Raising a lower bound with dressed operators: one C–H σ bond and two unpaired electrons of the triplet [CH3][Ge][SiH3] with its C–H4, C–H5 and C–H6 bonds stretched to 2.25 Å

The triplet CH₆GeSi (SMILES [CH3][Ge][SiH3]), with its C–H4, C–H5 and C–H6 bonds stretched from 1.09 to 2.25 Å. We keep 4 electrons in 4 atom-centred combinations of ROHF/def2-SVP orbitals of the triplet, and freeze the other 54. They are 1 = p(C→H6), 2 = s(H6), 3 = sp(Ge), 4 = p(Ge).

Let a_p and b_p remove an up and a down electron from orbital p, and E_pq = a_p†a_q + b_p†b_q. Then H = Σ h_pq E_pq + ½ Σ (pq|rs) (E_pq E_rs − δ_qr E_ps) is defined by these rounded integrals, with h_pq = h_qp and (pq|rs) = (qp|rs) = (rs|pq). Any others are set to zero. That can drop small repulsion integrals, apart from their mean field, which we add to h. With that and the rounding, this H is only a model of the active space. Energies are in millihartree.
h11 = −1095, h22 = −986, h33 = −1046, h44 = −966, h12 = −83, h13 = 34, h14 = 54, h23 = 5, h24 = 7, h34 = −11
(11|11) = 566, (11|22) = 272, (11|33) = 212, (11|44) = 221, (22|22) = 547, (22|33) = 150, (22|44) = 159, (33|33) = 360, (33|44) = 303, (44|44) = 329
(12|12) = 10, (13|13) = 3, (14|14) = 3, (23|23) = 2, (34|34) = 34
(11|12) = −32, (11|13) = 5, (11|14) = −3, (11|23) = 3, (11|24) = −6, (11|34) = 3, (22|12) = −20, (22|23) = −3, (22|24) = −7, (22|34) = −3, (33|12) = 5, (33|13) = 5, (33|14) = −2, (33|34) = 10, (44|12) = 5, (44|13) = 2, (44|14) = −4, (44|34) = 9
(12|14) = −2, (13|34) = 2

E₀ is the lowest energy of this finite-basis H for 4 electrons with total spin 1. ⟨H⟩ is linear in the moments γ_pq = ⟨E_pq⟩ and Γ(pq|rs) = ⟨E_pq E_rs⟩ − δ_qr γ_ps, the spin-free one- and two-electron reduced density matrices (RDMs). As H is real, we can take the state to be real, with γ_pq = γ_qp and Γ(pq|rs) = Γ(rs|pq) = Γ(qp|sr). Minimizing ⟨H⟩ over all values of the moments that meet a chosen set of necessary conditions is a semidefinite program, and gives a lower bound (the variational 2-RDM method, or bootstrap).

Our operators are the excitations E_pq, the triplet excitations M_pq = √6 b_p†a_q, the singlet pairs S_pq = b_q a_p + b_p a_q, the triplet pairs T_pq = √6 a_q a_p, the hole pairs S† and T†, and c_p = √2 a_p and c†. The square roots only clear fractions. Averaging a state over all directions of its spin leaves γ and Γ unchanged, so we always do so, for trial states too. Then γ and Γ determine the averages of our operators' products, through ⟨a_p†a_q⟩ = γ_pq/2, ⟨a_p†b_r†b_s a_q⟩ = [2Γ(pq|rs) + Γ(ps|rq)]/6 and ⟨a_p†a_r†a_s a_q⟩ = [Γ(pq|rs) − Γ(ps|rq)]/6, and the same with a and b exchanged.

The N-representability conditions that we impose are:
- Sum rules, two for the number of electrons and one for the total spin: Σ γ_pp = 4, Σ_r Γ(pq|rr) = 3γ_pq and Σ Γ(pq|qp) = −4.
- The square O†O has ⟨O†O⟩ ≥ 0 for every real combination O of the operators in a chosen basis, so that their moment matrix ⟨A†B⟩ is positive semidefinite. It has a block for each type of operator, and the constant 1 counts as type E. Complete blocks give the P (S, T), Q (S†, T†) and G (E, M) conditions.

For a cubic operator O, the three-body terms cancel in the anticommutator {O†, O} = O†O + OO†, which we take as its square. So ⟨{O†, O}⟩ ≥ 0 is one more condition on the same moments (Erdahl). Cubic operators in the basis get blocks of their own, with entries ⟨{A†, B}⟩. The blocks Ec and Ma hold the products E_pq c_r (spin 1/2) and M_pq a_r (spin 3/2), and if complete they give the T2 condition. Sc and Ta hold S_pq c_r (spin 1/2) and T_pq a_r (spin 3/2), and give T1. Not all are independent, as S_pq c_r + S_qr c_p + S_rp c_q = 0.

This H is small enough to diagonalize, so we do that first. To make a trial state, we take the main kets of the exact lowest state, and optimize and round their amplitudes. This trial state, which we don't normalize, gives an upper bound. In its kets, pq creates the singlet pair a_p†b_q† + a_q†b_p†, pp creates a_p†b_p†, and a lone p creates a_p†.
ψ = 100|12 3 4⟩ + 61|11 3 4⟩ + 61|22 3 4⟩ + 37|14 2 3⟩ + 36|33 1 2⟩ + 34|33 2 4⟩ − 30|11 2 3⟩ − 25|44 2 3⟩ + 18|22 1 3⟩ − 17|34 1 2⟩ + 16|33 1 4⟩ + 14|11 2 4⟩ − 11|44 1 2⟩ − 10|44 1 3⟩ − 6|22 1 4⟩
Its energy is U ≈ −2924.446, and its correlation energy, counted from the determinant of its most occupied natural orbitals, is 49. The orbitals hold 0.98, 1.00, 1.06 and 0.96 electrons. By the gap we mean U minus the lower bound, and by a gain or loss a rise or fall of the lower bound. We also use E₀ to judge our progress and decide when to stop.

We start with every linear and quadratic operator in the basis. The bound is then −2928.19.

The solver's cost grows with the size of the moment matrix, so here we add dressed operators: fixed combinations of up to 4 terms, each of which takes only one row. To find candidates, we take the matrix that each cubic block would have if it were complete, as 1 − θ times its value at the minimizer plus θ times its value in ψ. We search it for small submatrices with a negative eigenvalue, and round the lowest eigenvectors of the most promising. There are three ways to use each: imposing only its own square, adding it to the basis as one operator, so that it can mix with the others in its block, and adding each of its terms separately. Each way includes the one before. At each step we try each candidate as one operator, and keep the one that gains most. Afterwards we compare the three ways for the winner and a random sample of the others. Choices are made before rounding, and ties or very near ties are broken arbitrarily. Gains, losses and computed bounds follow from the rounded gaps, so a very small gain or loss shows as zero. Moments, matrix entries, weights and other diagnostics are each rounded from unrounded values, so they can disagree in the last digits, or show as zero when small. Numbers are computed in floating point unless they are called proved. Proved bounds are rounded outwards, and the windows between them come from the printed numbers, as do percentages. By the minimizer we mean the optimal moments, taken near their analytic centre if they aren't unique.

The dual solution is a certificate: it writes ⟨H⟩ as the bound plus nonnegative terms, such as weighted squares. A term's slack is its value in ψ, so the slacks add up to the gap and show where the bound, or ψ, falls short. In a tight certificate, an operator's square can therefore have a large weight only if the operator nearly annihilates ψ. A certificate's split into squares isn't unique, so squares that we quote in different places can come from different splits.

Step 1. The gap is 3.74. We try 6 candidates.
Terms with most slack, taking at most one from each block: the square of M12 − 0.96 M21 − 0.75 M11 + 0.31 M31 + … with weight 11 has 1.1; the square of E22 + 0.42 E32 − 0.37 E31 − 0.92 + … with weight 16 has 0.7.
The off-diagonal moments that lower the minimizer's energy most, relative to ψ, are Γ(34|34) = −0.05 (−0.02 in ψ; coefficient 34 in ⟨H⟩, counting every term with this moment), Γ(12|44) = 0.60 (0.72 in ψ; coefficient 10 in ⟨H⟩) and γ14 = −0.288 (−0.280 in ψ; coefficient 108 in ⟨H⟩).
The minimizer has Γ(13|41) = 0.26 (0.19 in ψ; coefficient 0 in ⟨H⟩) and γ33 = 1.14 (1.06 in ψ). For A = S23c1, B = S13c2, C = S24c1 and D = S14c2,
⟨{A†, A}⟩ = 4 − 2γ11 − 2γ22 − 2γ33 + Γ(11|22) + Γ(11|33) + 2Γ(22|33) + 2Γ(23|32) = 0.31
⟨{A†, B}⟩ = −2 + γ11 + γ22 + γ33 − Γ(11|33) + Γ(12|21) − Γ(13|31) − Γ(22|33) − Γ(23|32) = 0.67, ⟨{B†, B}⟩ = 4 − 2γ11 − 2γ22 − 2γ33 + Γ(11|22) + 2Γ(11|33) + 2Γ(13|31) + Γ(22|33) = 1.12
⟨{A†, C}⟩ = −2γ34 + Γ(11|34) + 2Γ(22|34) + 2Γ(23|42) = −0.19, ⟨{B†, C}⟩ = γ34 − Γ(11|34) − Γ(13|41) − Γ(22|34) − Γ(23|42) = −0.16, ⟨{C†, C}⟩ = 4 − 2γ11 − 2γ22 − 2γ44 + Γ(11|22) + Γ(11|44) + 2Γ(22|44) + 2Γ(24|42) = 0.29
⟨{A†, D}⟩ = γ34 − Γ(11|34) − Γ(13|41) − Γ(22|34) − Γ(23|42) = −0.16, ⟨{B†, D}⟩ = −2γ34 + 2Γ(11|34) + 2Γ(13|41) + Γ(22|34) = 0.48, ⟨{C†, D}⟩ = −2 + γ11 + γ22 + γ44 − Γ(11|44) + Γ(12|21) − Γ(14|41) − Γ(22|44) − Γ(24|42) = 0.64, ⟨{D†, D}⟩ = 4 − 2γ11 − 2γ22 − 2γ44 + Γ(11|22) + 2Γ(11|44) + 2Γ(14|41) + Γ(22|44) = 1.20
So O = A − 0.9B − 0.9C + 0.8D has ⟨{O†, O}⟩ = −0.77, against 0.19 in ψ.
θ | O | ⟨{O†, O}⟩ | in ψ | gain from its square | as one operator | as separate terms
0 | E32c1 − 0.9 E31c2 − 0.9 E42c1 + 0.8 E41c2 | −0.64 | 0.24 | 0.57 | 0.57 | 0.57
0.7 | E32c1 − 0.9 E42c1 − 0.8 E31c2 + 0.7 E41c2 | −0.56 | 0.20 | 0.52 | 0.52 | 0.57
0 | S23c1 − 0.9 S13c2 − 0.9 S24c1 + 0.8 S14c2 | −0.77 | 0.19 | 0.75 | 0.75 | 0.83
0 | S23c1 − 0.6 S13c2 + 0.3 S14c2 | −0.26 | 0.061 | 0.56 | 0.56 | 0.58
0.7 | S23c1 − 0.6 S13c2 + 0.2 S14c2 + 0.1 S13c4 | −0.25 | 0.033 | 0.54 | 0.54 | 0.66
0 | S24c1 − 0.7 S14c2 + 0.7 S22c1 + 0.4 S44c2 | −0.34 | 0.070 | 0.53 | 0.53 | 0.94
We keep S23c1 − 0.9 S13c2 − 0.9 S24c1 + 0.8 S14c2. To see why S24c1 and S14c2 go together, note that S24c1|12 3 4⟩ = S14c2|12 3 4⟩ and S24c1|14 2 3⟩ = −S14c2|12 3 4⟩. In ψ, |12 3 4⟩ and |14 2 3⟩ have amplitudes 100 and 37, so they cancel in S24c1 − 0.63 S14c2. Its square averages to 0.13 in ψ, against 0.35 for S24c1 alone.

Step 2. The gap is 2.987. We try 5 candidates.
The minimizer has Γ(23|42) = −0.12 (−0.08 in ψ; coefficient 0 in ⟨H⟩) and γ33 = 1.09 (1.06 in ψ). For A = S23c1, B = S24c1 and C = S13c2,
⟨{A†, A}⟩ = 4 − 2γ11 − 2γ22 − 2γ33 + Γ(11|22) + Γ(11|33) + 2Γ(22|33) + 2Γ(23|32) = 0.364
⟨{A†, B}⟩ = −2γ34 + Γ(11|34) + 2Γ(22|34) + 2Γ(23|42) = −0.273, ⟨{B†, B}⟩ = 4 − 2γ11 − 2γ22 − 2γ44 + Γ(11|22) + Γ(11|44) + 2Γ(22|44) + 2Γ(24|42) = 0.34
⟨{A†, C}⟩ = −2 + γ11 + γ22 + γ33 − Γ(11|33) + Γ(12|21) − Γ(13|31) − Γ(22|33) − Γ(23|32) = 0.574, ⟨{B†, C}⟩ = γ34 − Γ(11|34) − Γ(13|41) − Γ(22|34) − Γ(23|42) = −0.12, ⟨{C†, C}⟩ = 4 − 2γ11 − 2γ22 − 2γ33 + Γ(11|22) + 2Γ(11|33) + 2Γ(13|31) + Γ(22|33) = 1.20
So O = A + 0.6B − 0.4C has ⟨{O†, O}⟩ = −0.051, against 0.041 in ψ.
θ | O | ⟨{O†, O}⟩ | in ψ | gain from its square | as one operator | as separate terms
0 | S33c1 − 0.8 S23c1 + 0.6 S13c2 − 0.5 S13c4 | −0.23 | 0.12 | 0.211 | 0.359 | 0.491
0.7 | S22c1 + 0.6 S24c1 − 0.5 S14c2 − 0.4 S34c1 | −0.077 | 0.015 | 0.196 | 0.642 | 0.719
0 | S23c1 − 0.7 S13c2 − 0.4 S33c2 + 0.3 S14c2 | −0.12 | 0.082 | 0.118 | 0.148 | 0.310
0 | S23c1 + 0.6 S24c1 − 0.4 S13c2 | −0.051 | 0.041 | 0.052 | 0.075 | 0.081
0 | S24c1 + 0.6 S23c1 − 0.4 S14c2 | −0.033 | 0.039 | 0.026 | 0.059 | 0.081
We keep S22c1 + 0.6 S24c1 − 0.5 S14c2 − 0.4 S34c1.

Step 3. The gap is 2.345. We try 6 candidates, and show 5.
Terms with most slack: the square of M21 − 0.95 M12 + 0.94 M11 − 0.43 M31 + … with weight 6.0 has 0.7; the square of S23c1 − 0.9 S13c2 − 0.67 S24c1 + 0.61 S14c2 + … with weight 2.3 has 0.35.
The minimizer has Γ(13|41) = 0.29 (0.19 in ψ; coefficient 0 in ⟨H⟩) and γ33 = 1.082 (1.056 in ψ). For A = S33c1, B = S44c1, C = S13c4 and D = S13c2,
⟨{A†, A}⟩ = 8 − 4γ11 − 8γ33 + 4Γ(11|33) + 4Γ(33|33) = 0.22
⟨{A†, B}⟩ = 4Γ(34|34) = −0.08, ⟨{B†, B}⟩ = 8 − 4γ11 − 8γ44 + 4Γ(11|44) + 4Γ(44|44) = 0.25
⟨{A†, C}⟩ = 2γ34 + 2Γ(13|41) − 2Γ(33|34) = 0.56, ⟨{B†, C}⟩ = 2γ34 − 2Γ(11|34) − 2Γ(13|41) − 2Γ(34|44) = −0.56, ⟨{C†, C}⟩ = 4 − 2γ11 − 2γ33 − 2γ44 + 2Γ(11|33) + Γ(11|44) + 2Γ(13|31) + Γ(33|44) = 1.37
⟨{A†, D}⟩ = 2γ23 + 2Γ(12|31) − 2Γ(23|33) = −0.23, ⟨{B†, D}⟩ = −2Γ(24|34) = −0.03, ⟨{C†, D}⟩ = −2γ24 + Γ(11|24) + Γ(24|33) = 0.09, ⟨{D†, D}⟩ = 4 − 2γ11 − 2γ22 − 2γ33 + Γ(11|22) + 2Γ(11|33) + 2Γ(13|31) + Γ(22|33) = 1.30
So O = A − 0.8B − 0.7C + 0.2D has ⟨{O†, O}⟩ = −0.29, against 0.12 in ψ.
θ | O | ⟨{O†, O}⟩ | in ψ | gain from its square | as one operator | as separate terms
0 | S33c1 − 0.8 S44c1 − 0.7 S13c4 + 0.2 S13c2 | −0.29 | 0.12 | 0.236 | 0.410 | 0.736
0.7 | S44c1 − 0.8 S33c1 − 0.5 S14c3 + 0.2 S14c2 | −0.20 | 0.052 | 0.228 | 0.336 | 0.702
0 | S44c1 − 0.9 S33c1 − 0.7 S14c3 + 0.2 S14c2 | −0.30 | 0.11 | 0.242 | 0.414 | 0.702
0 | S33c1 − 0.9 S44c1 + 0.7 S14c3 | −0.23 | 0.16 | 0.166 | 0.398 | 0.641
0 | T12a4 + 0.9 T12a3 + 0.2 T23a4 | −0.040 | 0.035 | 0.069 | 0.069 | 0.077
We keep S44c1 − 0.9 S33c1 − 0.7 S14c3 + 0.2 S14c2.

Step 4. The gap is 1.931. We try 5 candidates, and show 4.
The minimizer has Γ(13|41) = 0.25 (0.19 in ψ; coefficient 0 in ⟨H⟩) and Γ(14|41) = −0.16 (−0.22 in ψ; coefficient 3 in ⟨H⟩). For A = T12a4, B = T12a3 and C = T23a4,
⟨{A†, A}⟩ = 6 − 3γ11 − 3γ22 − 3γ44 + Γ(11|22) + Γ(11|44) − Γ(12|21) − Γ(14|41) + Γ(22|44) − Γ(24|42) = 0.208
⟨{A†, B}⟩ = −3γ34 + Γ(11|34) − Γ(13|41) + Γ(22|34) − Γ(23|42) = −0.211, ⟨{B†, B}⟩ = 6 − 3γ11 − 3γ22 − 3γ33 + Γ(11|22) + Γ(11|33) − Γ(12|21) − Γ(13|31) + Γ(22|33) − Γ(23|32) = 0.255
⟨{A†, C}⟩ = 3γ13 + Γ(12|23) − Γ(13|22) − Γ(13|44) + Γ(14|43) = −0.235, ⟨{B†, C}⟩ = −3γ14 − Γ(12|24) − Γ(13|34) + Γ(14|22) + Γ(14|33) = −0.18, ⟨{C†, C}⟩ = 6 − 3γ22 − 3γ33 − 3γ44 + Γ(22|33) + Γ(22|44) − Γ(23|32) − Γ(24|42) + Γ(33|44) − Γ(34|43) = 2.32
So O = A + 0.9B + 0.2C has ⟨{O†, O}⟩ = −0.031, against 0.035 in ψ.
θ | O | ⟨{O†, O}⟩ | in ψ | gain from its square | as one operator | as separate terms
0 | S23c1 − 0.9 S44c1 − 0.5 S13c2 − 0.4 S11c4 | −0.15 | 0.063 | 0.104 | 0.265 | 0.513
0.7 | S44c3 + 0.9 S33c4 − 0.7 S44c1 − 0.3 S24c1 | −0.11 | 0.025 | 0.088 | 0.304 | 0.468
0 | S23c1 − 0.7 S44c1 − 0.5 S11c2 − 0.4 S13c2 | −0.066 | 0.085 | 0.047 | 0.312 | 0.679
0 | T12a4 + 0.9 T12a3 + 0.2 T23a4 | −0.031 | 0.035 | 0.033 | 0.033 | 0.036
We keep S23c1 − 0.7 S44c1 − 0.5 S11c2 − 0.4 S13c2.

Step 5. The gap is 1.619. We try 7 candidates, and show 5.
The minimizer has Γ(22|44) = 0.917 (0.950 in ψ) and γ33 = 1.087 (1.056 in ψ). For A = S24c1, B = S33c1, C = S14c2 and D = S11c3,
⟨{A†, A}⟩ = 4 − 2γ11 − 2γ22 − 2γ44 + Γ(11|22) + Γ(11|44) + 2Γ(22|44) + 2Γ(24|42) = 0.316
⟨{A†, B}⟩ = 4Γ(23|43) = 0.093, ⟨{B†, B}⟩ = 8 − 4γ11 − 8γ33 + 4Γ(11|33) + 4Γ(33|33) = 0.26
⟨{A†, C}⟩ = −2 + γ11 + γ22 + γ44 − Γ(11|44) + Γ(12|21) − Γ(14|41) − Γ(22|44) − Γ(24|42) = 0.555, ⟨{B†, C}⟩ = −2Γ(23|43) = −0.05, ⟨{C†, C}⟩ = 4 − 2γ11 − 2γ22 − 2γ44 + Γ(11|22) + 2Γ(11|44) + 2Γ(14|41) + Γ(22|44) = 1.23
⟨{A†, D}⟩ = −2Γ(12|34) − 2Γ(14|32) = −0.129, ⟨{B†, D}⟩ = 4γ13 − 4Γ(11|13) − 4Γ(13|33) = 0.23, ⟨{C†, D}⟩ = 2Γ(14|32) = 0.08, ⟨{D†, D}⟩ = 8 − 8γ11 − 4γ33 + 4Γ(11|11) + 4Γ(11|33) = 0.81
So O = A − 0.6B − 0.5C + 0.4D has ⟨{O†, O}⟩ = −0.10, against 0.070 in ψ.
θ | O | ⟨{O†, O}⟩ | in ψ | gain from its square | as one operator | as separate terms
0.7 | S44c3 + 0.9 S33c4 − 0.7 S44c1 − 0.3 S24c1 | −0.12 | 0.025 | 0.177 | 0.320 | 0.411
0 | S33c4 + 0.7 S33c1 + 0.4 S23c1 + 0.3 S23c4 | −0.12 | 0.036 | 0.129 | 0.163 | 0.439
0 | S24c1 − 0.6 S33c1 − 0.5 S14c2 + 0.4 S11c3 | −0.10 | 0.070 | 0.063 | 0.222 | 0.345
0 | S24c1 − 0.6 S14c2 + 0.3 S13c2 | −0.037 | 0.058 | 0.029 | 0.208 | 0.289
0 | S33c4 + 0.7 S33c1 + 0.5 S44c3 | −0.041 | 0.032 | 0.036 | 0.385 | 0.471
We keep S33c4 + 0.7 S33c1 + 0.5 S44c3.

Step 6. The gap is 1.234. We try 5 candidates, and show 4.
The minimizer has Γ(12|44) = 0.740 (0.717 in ψ; coefficient 10 in ⟨H⟩) and Γ(11|44) = 0.888 (0.907 in ψ). For A = S44c2, B = S44c1, C = S11c4 and D = S24c3,
⟨{A†, A}⟩ = 8 − 4γ22 − 8γ44 + 4Γ(22|44) + 4Γ(44|44) = 0.33
⟨{A†, B}⟩ = −4γ12 + 4Γ(12|44) = 0.089, ⟨{B†, B}⟩ = 8 − 4γ11 − 8γ44 + 4Γ(11|44) + 4Γ(44|44) = 0.23
⟨{A†, C}⟩ = −4Γ(12|14) = 0.331, ⟨{B†, C}⟩ = 4γ14 − 4Γ(11|14) − 4Γ(14|44) = −0.266, ⟨{C†, C}⟩ = 8 − 8γ11 − 4γ44 + 4Γ(11|11) + 4Γ(11|44) = 0.83
⟨{A†, D}⟩ = 2γ34 + 2Γ(23|42) − 2Γ(34|44) = −0.22, ⟨{B†, D}⟩ = 2Γ(13|42) = −0.09, ⟨{C†, D}⟩ = −2Γ(12|13) = 0.14, ⟨{D†, D}⟩ = 4 − 2γ22 − 2γ33 − 2γ44 + Γ(22|33) + 2Γ(22|44) + 2Γ(24|42) + Γ(33|44) = 0.51
So O = A − 0.8B − 0.7C + 0.4D has ⟨{O†, O}⟩ = −0.14, against 0.14 in ψ.
θ | O | ⟨{O†, O}⟩ | in ψ | gain from its square | as one operator | as separate terms
0 | S24c1 − 0.6 S14c2 + 0.3 S13c2 | −0.030 | 0.058 | 0.017 | 0.193 | 0.252
0 | S44c2 − 0.8 S11c4 − 0.8 S44c1 − 0.5 S23c4 | −0.18 | 0.11 | 0.048 | 0.120 | 0.425
0 | S24c1 − 0.6 S14c2 + 0.3 S13c2 + 0.2 S22c4 | −0.051 | 0.073 | 0.031 | 0.236 | 0.356
0 | S44c2 − 0.8 S44c1 − 0.7 S11c4 + 0.4 S24c3 | −0.14 | 0.14 | 0.033 | 0.114 | 0.399
We keep S24c1 − 0.6 S14c2 + 0.3 S13c2 + 0.2 S22c4.

Step 7. The gap is 0.998. We try 6 candidates, and show 5.
Terms with most slack: the square of S44c1 − 0.99 S23c1 + 0.81 S24c1 − 0.67 S33c1 + … with weight 2.1 has 0.29; the square of S22 − 0.92 S12 + 0.81 S11 + 0.71 S34 + … with weight 17 has 0.19.
Off the diagonal, the energy is lowered most by Γ(11|12) = 0.366 (0.360 in ψ; coefficient −64 in ⟨H⟩), Γ(12|33) = 0.70 (0.73 in ψ; coefficient 10 in ⟨H⟩), γ12 = 0.7257 (0.7237 in ψ; coefficient −166 in ⟨H⟩) and Γ(13|31) = −0.39 (−0.29 in ψ; coefficient 3 in ⟨H⟩).
The minimizer has Γ(13|42) = −0.070 (−0.036 in ψ; coefficient 0 in ⟨H⟩) and Γ(14|41) = −0.254 (−0.220 in ψ; coefficient 3 in ⟨H⟩). For A = S24c1, B = S14c2, C = S13c2 and D = S22c3,
⟨{A†, A}⟩ = 4 − 2γ11 − 2γ22 − 2γ44 + Γ(11|22) + Γ(11|44) + 2Γ(22|44) + 2Γ(24|42) = 0.404
⟨{A†, B}⟩ = −2 + γ11 + γ22 + γ44 − Γ(11|44) + Γ(12|21) − Γ(14|41) − Γ(22|44) − Γ(24|42) = 0.590, ⟨{B†, B}⟩ = 4 − 2γ11 − 2γ22 − 2γ44 + Γ(11|22) + 2Γ(11|44) + 2Γ(14|41) + Γ(22|44) = 1.164
⟨{A†, C}⟩ = γ34 − Γ(11|34) − Γ(13|41) − Γ(22|34) − Γ(23|42) = −0.077, ⟨{B†, C}⟩ = −2γ34 + 2Γ(11|34) + 2Γ(13|41) + Γ(22|34) = 0.357, ⟨{C†, C}⟩ = 4 − 2γ11 − 2γ22 − 2γ33 + Γ(11|22) + 2Γ(11|33) + 2Γ(13|31) + Γ(22|33) = 1.03
⟨{A†, D}⟩ = 2Γ(13|42) = −0.140, ⟨{B†, D}⟩ = −2Γ(12|43) − 2Γ(13|42) = 0.142, ⟨{C†, D}⟩ = 2γ12 − 2Γ(12|22) − 2Γ(12|33) − 2Γ(13|32) = −0.03, ⟨{D†, D}⟩ = 8 − 8γ22 − 4γ33 + 4Γ(22|22) + 4Γ(22|33) = 0.75
So O = A − 0.6B + 0.3C + 0.3D has ⟨{O†, O}⟩ = −0.040, against 0.055 in ψ.
θ | O | ⟨{O†, O}⟩ | in ψ | gain from its square | as one operator | as separate terms
0 | S24c1 − 0.6 S14c2 + 0.3 S13c2 + 0.3 S22c3 | −0.040 | 0.055 | 0.012 | 0.117 | 0.240
0.7 | S34c1 + 0.63 S22c1 − 0.04 S14c2 + 0.03 S14c3 | −0.0016 | 0.00039 | 0.008 | 0.036 | 0.148
0 | S44c1 − 0.9 S44c2 + 0.6 S11c4 + 0.3 S14c2 | −0.13 | 0.17 | 0.011 | 0.142 | 0.291
0 | S44c2 − 0.8 S44c1 − 0.6 S22c4 − 0.3 S14c2 | −0.11 | 0.17 | 0.010 | 0.223 | 0.276
0 | S44c1 − 0.9 S44c2 + 0.6 S11c4 | −0.041 | 0.23 | 0.002 | 0.115 | 0.268
We keep S44c2 − 0.8 S44c1 − 0.6 S22c4 − 0.3 S14c2. Note that S44c2|44 2 3⟩ = −S22c4|22 3 4⟩. These kets have amplitudes −25 and 61 in ψ, so they cancel in S44c2 − 0.41 S22c4. Its square averages to 0.092 in ψ, against 0.28 for S44c2 alone.

Step 8. The gap is 0.775. We try 4 candidates.
Slack in each block or other part of the certificate, leaving out any that rounds to zero: E 0.15, S 0.16, S† 0.15, Sc 0.32.
The minimizer has γ33 = 1.069 (1.056 in ψ) and Γ(13|33) = −0.185 (−0.174 in ψ; coefficient 10 in ⟨H⟩). For A = S33c1, B = S11c3, C = S22c3 and D = S13c4,
⟨{A†, A}⟩ = 8 − 4γ11 − 8γ33 + 4Γ(11|33) + 4Γ(33|33) = 0.2063
⟨{A†, B}⟩ = 4γ13 − 4Γ(11|13) − 4Γ(13|33) = 0.1777, ⟨{B†, B}⟩ = 8 − 8γ11 − 4γ33 + 4Γ(11|11) + 4Γ(11|33) = 0.836
⟨{A†, C}⟩ = −4Γ(12|32) = 0.0313, ⟨{B†, C}⟩ = 4Γ(12|12) = 0.682, ⟨{C†, C}⟩ = 8 − 8γ22 − 4γ33 + 4Γ(22|22) + 4Γ(22|33) = 0.727
⟨{A†, D}⟩ = 2γ34 + 2Γ(13|41) − 2Γ(33|34) = 0.417, ⟨{B†, D}⟩ = 2γ14 − 2Γ(11|14) + 2Γ(13|34) = 0.043, ⟨{C†, D}⟩ = −2Γ(12|42) = −0.039, ⟨{D†, D}⟩ = 4 − 2γ11 − 2γ33 − 2γ44 + 2Γ(11|33) + Γ(11|44) + 2Γ(13|31) + Γ(33|44) = 1.25
So O = A − 0.6B + 0.5C − 0.3D has ⟨{O†, O}⟩ = −0.013, against 0.060 in ψ.
θ | O | ⟨{O†, O}⟩ | in ψ | gain from its square | as one operator | as separate terms
0 | S33c1 − 0.6 S11c3 + 0.5 S22c3 − 0.3 S13c4 | −0.013 | 0.060 | 0.002 | 0.058 | 0.117
0.7 | S34c1 + 0.7 S22c1 − 0.05 S14c2 + 0.03 S14c3 | −0.0023 | 0.00053 | 0.015 | 0.060 | 0.110
0 | S22c1 + 0.4 S24c1 − 0.35 S14c2 + 0.2 S22c4 | −0.012 | 0.018 | 0.013 | 0.031 | 0.113
0 | S33c1 − 0.4 S44c3 − 0.34 S13c4 + 0.26 S23c1 | −0.0028 | 0.034 | 0.000 | 0.004 | 0.109
We keep S34c1 + 0.7 S22c1 − 0.05 S14c2 + 0.03 S14c3.

Step 9. The gap is 0.715. We try 2 candidates.
Terms with most slack: the square of S44c1 − 0.95 S23c1 + 0.73 S24c1 + 0.56 S13c2 + … with weight 2.4 has 0.26; the square of E22 + 0.24 E11 − 0.22 E21 − 1.31 + … with weight 109 has 0.10.
θ | O | ⟨{O†, O}⟩ | in ψ | gain from its square | as one operator | as separate terms
0 | S33c1 − 0.6 S11c3 + 0.5 S22c3 − 0.3 S13c4 | −0.0045 | 0.060 | 0.001 | 0.044 | 0.123
0 | S22c1 + 0.5 S23c1 − 0.45 S13c2 − 0.1 S22c3 | −0.0056 | 0.013 | 0.008 | 0.040 | 0.117
We keep S33c1 − 0.6 S11c3 + 0.5 S22c3 − 0.3 S13c4. Note that S22c3|22 3 4⟩ = S11c3|11 3 4⟩. These kets have amplitudes 61 and 61 in ψ, so they cancel in S22c3 − S11c3. Its square averages to 0.19 in ψ, against 0.75 for S22c3 alone.

Step 10. The gap is 0.671. We try 2 candidates.
θ | O | ⟨{O†, O}⟩ | in ψ | gain from its square | as one operator | as separate terms
0 | S34c1 + 0.5 S22c1 + 0.08 S34c2 + 0.03 S14c3 | −0.000089 | 0.0017 | 0.000 | 0.016 | 0.123
0 | S11c2 − 0.4 S22c3 − 0.4 S22c4 − 0.3 S23c1 | −0.0094 | 0.0053 | 0.016 | 0.073 | 0.197
We keep S11c2 − 0.4 S22c3 − 0.4 S22c4 − 0.3 S23c1. Note that S11c2|11 2 3⟩ = −S22c4|22 3 4⟩. These kets have amplitudes −30 and 61 in ψ, so they cancel in S11c2 − 0.49 S22c4. Its square averages to 0.14 in ψ, against 0.27 for S11c2 alone.

Step 11. The gap is 0.598. We try 1 candidate.
θ | O | ⟨{O†, O}⟩ | in ψ | gain from its square | as one operator | as separate terms
0 | S11c2 − 0.5 S11c4 − 0.46 S11c3 + 0.4 S33c1 | −0.0033 | 0.015 | 0.001 | 0.073 | 0.264
We keep S11c2 − 0.5 S11c4 − 0.46 S11c3 + 0.4 S33c1. Note that S11c2|11 2 4⟩ = S11c3|11 3 4⟩. These kets have amplitudes 14 and 61 in ψ, so they cancel in S11c2 − 0.23 S11c3. Its square averages to 0.19 in ψ, against 0.27 for S11c2 alone.

Step 12. The gap is 0.525. We try 1 candidate.
Terms with most slack: the square of S44c1 − 0.96 S23c1 + 0.81 S24c1 − 0.7 S33c1 + … with weight 2.0 has 0.26; the square of E22 − 0.43 E11 + 0.38 E12 − 0.58 + … with weight 81 has 0.09.
θ | O | ⟨{O†, O}⟩ | in ψ | gain from its square | as one operator | as separate terms
0 | S22c1 − 0.3 S24c1 − 0.2 S13c2 − 0.13 S22c3 | −0.0012 | 0.0039 | 0.003 | 0.076 | 0.197
We keep S22c1 − 0.3 S24c1 − 0.2 S13c2 − 0.13 S22c3.

With 12 dressed operators, the bound is −2924.895 and the gap is 0.449. We stop here, because our limited search finds no candidate that gains much, though a wider one might. The operators' squares alone would leave a gap of 2.626, and their separate terms (18 operators) would leave 0.244.
For comparison, a greedy search with up to 12 plain operators picks these, with the gap after each: S13c2, S14c2, S23c1, S24c1 and S44c2 → 2.645; S22c1 → 1.718; S13c4 and S33c1 → 1.238; S34c2 → 1.023; S44c1 → 0.767; S22c3 → 0.594; S11c3 → 0.522.

Completing every cubic block would leave a gap of 0.010.

The sum-of-squares certificate for the conditions that we chose, rounded to rational numbers and verified in exact arithmetic, proves E₀ ≥ −2924.895. These are some of its main squares:
weight | operator | slack
92 | E22 − 0.25 E21 + 0.24 E12 − 1.13 + … | 0.033
85 | E11 − 0.25 E12 + 0.24 E21 − 1.02 + … | 0.023
41 | S11 − 0.56 S12 + 0.28 S14 − 0.18 S34 + … | 0.005
21 | S11† + 0.75 S12† + 0.47 S22† − 0.37 S13† + … | 0.007
15 | S22 − 0.79 S44 − 0.58 S12 − 0.3 S24 + … | 0.010
13 | S22c1 − 0.49 S34c1 + 0.46 S24c1 − 0.36 S14c2 + … | 0.029

With the trial state, we have proved −2924.895 ≤ E₀ ≤ −2924.445, a window of 0.450, or 0.92% of ψ's correlation energy. Our earlier diagonalization gave E₀ ≈ −2924.455, so the lower bound is off by 0.440 and the upper by 0.010.